Sum-rule bounds on the polarizability of cyclic Be₃

Be₃ is an equilateral triangle in the yz plane with a vertex on the z axis. It has Be–Be = 2.20 Å. Ĥ is the Coulomb Hamiltonian of 6 electrons (6 more are frozen) in 6 orbitals: 2a₁′² 2e′⁴ of Hartree–Fock (RHF) in aug-cc-pVDZ, and the 3 virtual combinations spanning their coupled response to an electric field along z. Its rounded integrals define a finite-basis problem, not the continuum one. Energies are in Eh, with totals counted from E(RHF) = −43.715 Eh. The Fock levels are 2a₁′ −0.480, 2e′ −0.255, v₁ 0.006, v₂ 0.055 and v₃ 0.191. Percentages are uncertified weights of vectors in excitations i → a of the RHF determinant (only the largest are listed).

ψ is the lowest of 95 ¹A₁ states (in C₂v). An excited state n, at ω above it, has strength s = |⟨n|Z|ψ⟩|², where Z sums the electrons' coordinates. Bound α_zz = 2Σs/ω in atomic units, from the sums m_k = Σsωᵏ, which are expectation values in ψ, and a sharp floor under ω. Bounds are rounded outwards. Widths are taken from the printed bounds; other table entries, intermediate steps and diagnostics use unrounded values.

Z takes ψ into 94 excited ¹A₁ states, as 58% 2e′ → v₁, 31% 2e′ → v₂ and 4.0% 2e′² → v₁ v₃. The lowest (79% 2e′ → v₁) has ω ≥ Δ = 0.104. Both ψ and Δ come from an untimed diagonalization, and are then verified. The sums are m₀ = 12.0605, m₁ = 2.00416, m₂ = 0.383542 and m₃ = 0.0942980. Putting every ω at Δ gives Unsöld's α_zz ≤ 2m₀/Δ = 24.121/0.104 ≈ 232. The mean is a₁ = m₁/m₀ = 0.16617, so by convexity α_zz ≥ 24.121/0.16617 ≈ 145. With the variance b₁² = m₂/m₀ − a₁² ≈ 0.004187, the worst case is a 2×2 matrix with elements a₁, b₁ and a* that has one level at Δ. That needs a* = 0.104 + 0.004187/(0.16617 − 0.104) ≈ 0.1713, so α_zz ≤ 24.121/(0.16617 − 0.004187/0.1713) ≈ 171. From m₃ the true element is a₂ ≈ 0.4390, and 24.121/(0.16617 − 0.004187/0.4390) ≈ 153.9 is a lower bound again. In general the sums through m_2k fix k Lanczos steps, and α_zz = 2m₀/(a₁ − b₁²/(a₂ − b₂²/…)). As the derivatives of 1/ω alternate in sign, this is too low when cut off after a_k (Gauss), and too high when closed by the a* that puts a pole at Δ (Radau):
k | a_k | b_k | a* | α_zz ≥ | ≤ | width/middle
1 | 0.1662 | 0.06471 | 0.1713 | 145 | 171 | 16%
2 | 0.4390 | 0.2576 | 0.3520 | 153.9 | 161.4 | 4.8%
3 | 0.5993 | 0.2941 | 0.4538 | 157.2 | 159.8 | 1.6%
4 | 0.6269 | 0.3278 | 0.7250 | 158.70 | 159.49 | 0.50%
5 | 0.9426 | 0.3407 | 0.6376 | 159.24 | 159.44 | 0.13%
6 | 0.9613 | 0.3976 | 0.5923 | 159.353 | 159.411 | 0.036%
7 | 0.9600 | 0.4592 | 0.6775 | 159.383 | 159.404 | 0.013%

The 7 steps take 0.5 ms. At k = 2, Gauss puts the rounded strengths 11.48 at 0.152 and 0.58 at 0.454, and Radau 4.13 at 0.104, 7.81 at 0.191 and 0.12 at 0.662. The uncertified spectrum's main lines are 3.13 at 0.105 (79% 2e′ → v₁), 7.18 at 0.170 (59% 2e′ → v₂) and 1.07 at 0.194 (54% 2e′² → v₁²). Radau's pole at Δ gives 49% of its bound, and the real level 38% of α_zz. The upper side has 27% of the unrounded slack. The oscillator strengths sum to 2m₁ = 4.01, against 6 active electrons.

For comparison, coupled Hartree–Fock with all electrons and all of aug-cc-pVDZ gives α_zz = 171 (uncertified). At a frequency ν < 0.104, 2/ω becomes 1/(ω − ν) + 1/(ω + ν). At k = 7, the ν² coefficient of α_zz lies in [8704, 8733], and α_zz(ν) in:
ν | k = 1 | k = 2 | k = 7
0.031 | [150, 183] | [160, 172] | [168.351, 168.409]
0.062 | [168, 241] | [184, 215] | [205.81, 206.32]
0.094 | [213, 718] | [248, 542] | [430, 462]

Changing Be–Be from 2.20 Å, with new orbitals:
Be–Be | Δ | m₀ | a₁ | b₁ | α_zz at k = 1 | at k = 7
1.90 Å | 0.095 | 10.14 | 0.1656 | 0.0829 | [122, 157] | [147.357, 147.394]
2.60 Å | 0.122 | 13.71 | 0.1695 | 0.0511 | [161, 178] | [169.742, 169.749]
3.50 Å | 0.166 | 13.36 | 0.1791 | 0.0324 | [149.1, 152.9] | [151.461, 151.462]

So α_zz is higher at 2.60 Å than at any other value shown.